Twelve impenetrable particles of unequal masses

Point particles of masses 6, 4, 1, 1, 6, 6, 6, 4, 6, 6, 6 and 6 keep that order in a hard box of length 1. H = −Σ(1/mᵢ)∂ᵢ², and ψ vanishes at every contact, so this is a billiard in a 12-simplex. Bound its ground energy E, in units of π².

Bounds are rounded outwards (lower ones down, upper ones up). Percentages come from the printed bounds.

Equal masses m are free fermions with E = 650/m, and adding mass lowers E, so 325/3 ≤ E ≤ 650.

Let s₀, …, s₁₂ be the gaps. Their product φ is positive, and its local energy Hφ/φ, whose minimum is a lower bound (Barta), is 1/(3s₀s₁) + 1/(2s₁s₂) + 2/(s₂s₃) + 2/(s₃s₄) + 1/(3s₄s₅) + 1/(3s₅s₆) + 1/(3s₆s₇) + 1/(2s₇s₈) + 1/(3s₈s₉) + 1/(3s₉s₁₀) + 1/(3s₁₀s₁₁) + 1/(3s₁₁s₁₂). Apply AM–GM with the weights (5, 4, 8, 8, 3, 4, 4, 5, 4, 4, 4, 5)/58. The resulting monomial is least at s = (5, 9, 12, 16, 11, 7, 8, 9, 9, 8, 8, 9, 5)/116, so π²E ≥ 8×58³/(5¹⁰·7⁷·8⁴⁰·9³⁶·11¹¹·12¹²·16²⁰·18³·20⁵·24²⁰·30¹⁰)^(1/58), or E ≥ 104.1.

Dropping the kinetic energy of every (k + 1)-th particle turns it into a wall that may stand anywhere. A block between walls costs e/length², and by Hölder the blocks together cost at least (Σ∛e)³. Unequal blocks are triangles and tetrahedra, certified by finite elements. Their e and all cube roots are rounded down.

k | frozen particles | blocks' masses and e | cost
1 | 1, 3, 5, 7, 9, 11 | (4) 1/4; (1) 1; (6) 1/6; (4) 1/4; (6) 1/6; (6) 1/6 | (0.629 + 1 + 0.550 + 0.629 + 0.550 + 0.550)³ ≥ 59.68
1 | 2, 4, 6, 8, 10, 12 | (6) 1/6; (1) 1; (6) 1/6; (6) 1/6; (6) 1/6; (6) 1/6 | (0.550 + 1 + 0.550 + 0.550 + 0.550 + 0.550)³ ≥ 52.73
2 | 1, 4, 7, 10 | (4, 1) 2.812; (6, 6) 5/6; (4, 6) 1.031; (6, 6) 5/6 | (1.411 + 0.941 + 1.010 + 0.941)³ ≥ 79.67
2 | 2, 5, 8, 11 | (6) 1/6; (1, 1) 5; (6, 6) 5/6; (6, 6) 5/6; (6) 1/6 | (0.550 + 1.709 + 0.941 + 0.941 + 0.550)³ ≥ 103.2
2 | 3, 6, 9, 12 | (6, 4) 1.031; (1, 6) 2.475; (6, 4) 1.031; (6, 6) 5/6 | (1.010 + 1.352 + 1.010 + 0.941)³ ≥ 80.23
3 | 1, 5, 9 | (4, 1, 1) 9.474; (6, 6, 4) 2.713; (6, 6, 6) 7/3 | (2.115 + 1.394 + 1.326)³ ≥ 113.0
3 | 2, 6, 10 | (6) 1/6; (1, 1, 6) 8.718; (6, 4, 6) 2.662; (6, 6) 5/6 | (0.550 + 2.058 + 1.385 + 0.941)³ ≥ 120.1
3 | 3, 7, 11 | (6, 4) 1.031; (1, 6, 6) 5.220; (4, 6, 6) 2.713; (6) 1/6 | (1.010 + 1.734 + 1.394 + 0.550)³ ≥ 103.0
3 | 4, 8, 12 | (6, 4, 1) 5.678; (6, 6, 6) 7/3; (6, 6, 6) 7/3 | (1.784 + 1.326 + 1.326)³ ≥ 87.29

Each particle moves in k of its k + 1 rows, so E ≥ 59.68 + 52.73 ≥ 112.4, E ≥ (79.67 + 103.2 + 80.23)/2 ≥ 131.5 and E ≥ (113.0 + 120.1 + 103.0 + 87.29)/3 ≥ 141.1. From above, try Πsᵃ, with a power a for each gap.

gap | adjacent Σ1/m | a | Σ(1/m)/(2a − 1) | mean s
s₀ | 1/6 | 1 | 1/6 | 3/49.5 = 0.061
s₁ | 1/6 + 1/4 = 5/12 | 5/4 | 5/18 | 3.5/49.5 = 0.071
s₂ | 1/4 + 1 = 5/4 | 2 | 5/12 | 5/49.5 = 0.101
s₃ | 1 + 1 = 2 | 9/4 | 4/7 | 5.5/49.5 = 0.111
s₄ | 1 + 1/6 = 7/6 | 2 | 7/18 | 5/49.5 = 0.101
s₅ | 1/6 + 1/6 = 1/3 | 5/4 | 2/9 | 3.5/49.5 = 0.071
s₆ | 1/6 + 1/6 = 1/3 | 5/4 | 2/9 | 3.5/49.5 = 0.071
s₇ | 1/6 + 1/4 = 5/12 | 5/4 | 5/18 | 3.5/49.5 = 0.071
s₈ | 1/4 + 1/6 = 5/12 | 5/4 | 5/18 | 3.5/49.5 = 0.071
s₉ | 1/6 + 1/6 = 1/3 | 5/4 | 2/9 | 3.5/49.5 = 0.071
s₁₀ | 1/6 + 1/6 = 1/3 | 5/4 | 2/9 | 3.5/49.5 = 0.071
s₁₁ | 1/6 + 1/6 = 1/3 | 5/4 | 2/9 | 3.5/49.5 = 0.071
s₁₂ | 1/6 | 1 | 1/6 | 3/49.5 = 0.061

With Σ(2a + 1) = 49.5 and the fourth column's sum, Dirichlet's integral gives π²E ≤ 48.5×47.5×(307/84)/4. A polynomial factor improves on it:

degree | terms | E ≤ | excess over 141.1 | time
0 | 1 | 213.3 | 51% | 10 ms
1 | 13 | 209.8 | 49% | 9 ms
2 | 91 | 193.5 | 37% | 20 ms
3 | 455 | 188.0 | 33% | 1.0 s

So 141.1 ≤ E ≤ 188.0, where the lower bound is that of k = 3. The last trial state has the mean gaps (0.055, 0.073, 0.107, 0.124, 0.105, 0.068, 0.068, 0.072, 0.072, 0.067, 0.067, 0.067, 0.055).